One hole at infinite repulsion on a graph of seven sites and eight bonds

Six electrons, at most one to a site, move with the hopping T for each spin, whose one-particle matrix is also called T. For this Hamiltonian H, enclose the lowest eigenvalue E₀, and compare it with the fully polarized states, for
  (a) T = (c₁†c₂ + c₂†c₃ + 3c₂†c₄ + 3c₂†c₅ + c₄†c₆ + c₄†c₇ + c₅†c₆ + c₅†c₇ + h.c.)
  (b) T = (2c₁†c₂ + 2c₂†c₃ + 2c₂†c₄ + 2c₂†c₅ + 3c₄†c₆ + 3c₄†c₇ + 3c₅†c₆ + 3c₅†c₇ + h.c.)
  (c) T = (3c₁†c₂ + 3c₂†c₃ + 2c₂†c₄ + 2c₂†c₅ + 3c₄†c₆ + 3c₄†c₇ + 3c₅†c₆ + 3c₅†c₇ + h.c.)
  (d) T = (c₁†c₂ + c₂†c₃ + 3c₂†c₄ + 3c₂†c₅ + 2c₄†c₆ + 2c₄†c₇ + 2c₅†c₆ + 2c₅†c₇ + h.c.)

Bounds are rounded outwards (lower ones down, upper ones up). Percentages come from the rounded numbers as printed.

(a) Split a state by the hole's site. Each hop maps one part unitarily onto another, so by Cauchy–Schwarz the energy is at least that of one particle whose amplitudes are the parts' norms, with every hopping negative (Nagaoka). For a positive vector, the least ratio of image to vector bounds that matrix from below. The negative hoppings map (5, 23, 5, 17, 17, 7, 7) to (−23, −112, −23, −83, −83, −34, −34), so E₀ ≥ −83/17 ≥ −4.8824.

Among polarized electrons the hole moves with −T. Here −T already has only negative hoppings, so a polarized state is a ground state. The amplitudes (2, 9, 2, 7, 7, 3, 3) go to (−9, −46, −9, −33, −33, −14, −14), and ⟨H⟩ = −996/205 ≤ −4.8585.

Hence −4.8824 ≤ E₀ ≤ −4.8585, a gap of 0.49% of the trial energy's depth below the spectrum's mean (at 0). Numerically (uncertified) E₀ ≈ −4.8644, so the lower bound has 75% of the slack.

(b) The negative hoppings map (4, 13, 4, 18, 18, 16, 16) to (−26, −88, −26, −122, −122, −108, −108), so E₀ ≥ −61/9 ≥ −6.7778.

Here −T already has only negative hoppings, so a polarized state is a ground state. The amplitudes (2, 6, 2, 8, 8, 7, 7) go to (−12, −40, −12, −54, −54, −48, −48), and ⟨H⟩ = −1824/270 = −304/45 ≤ −6.7555.

Hence −6.7778 ≤ E₀ ≤ −6.7555, a gap of 0.33% of the trial energy's depth below the spectrum's mean (at 0). Numerically E₀ ≈ −6.7600, so the lower bound has 80% of the slack.

(c) The negative hoppings map (9, 21, 9, 23, 23, 20, 20) to (−63, −146, −63, −162, −162, −138, −138), so E₀ ≥ −162/23 ≥ −7.0435.

Here −T already has only negative hoppings, so a polarized state is a ground state. The amplitudes (3, 7, 3, 8, 8, 7, 7) go to (−21, −50, −21, −56, −56, −48, −48), and ⟨H⟩ = −2044/293 ≤ −6.9761.

Hence −7.0435 ≤ E₀ ≤ −6.9761, a gap of 0.97% of the trial energy's depth below the spectrum's mean (at 0). Numerically E₀ ≈ −6.9780, so the lower bound has 97% of the slack.

(d) The negative hoppings map (2, 10, 2, 9, 9, 6, 6) to (−10, −58, −10, −54, −54, −36, −36), so E₀ ≥ −6.

Here −T already has only negative hoppings, so a polarized state is a ground state. The amplitudes (1, 6, 1, 6, 6, 4, 4) go to (−6, −38, −6, −34, −34, −24, −24), and ⟨H⟩ = −840/142 = −420/71 ≤ −5.9154.

Hence −6 ≤ E₀ ≤ −5.9154, a gap of 1.4% of the trial energy's depth below the spectrum's mean (at 0). Numerically E₀ ≈ −5.9235, so the lower bound has 90% of the slack.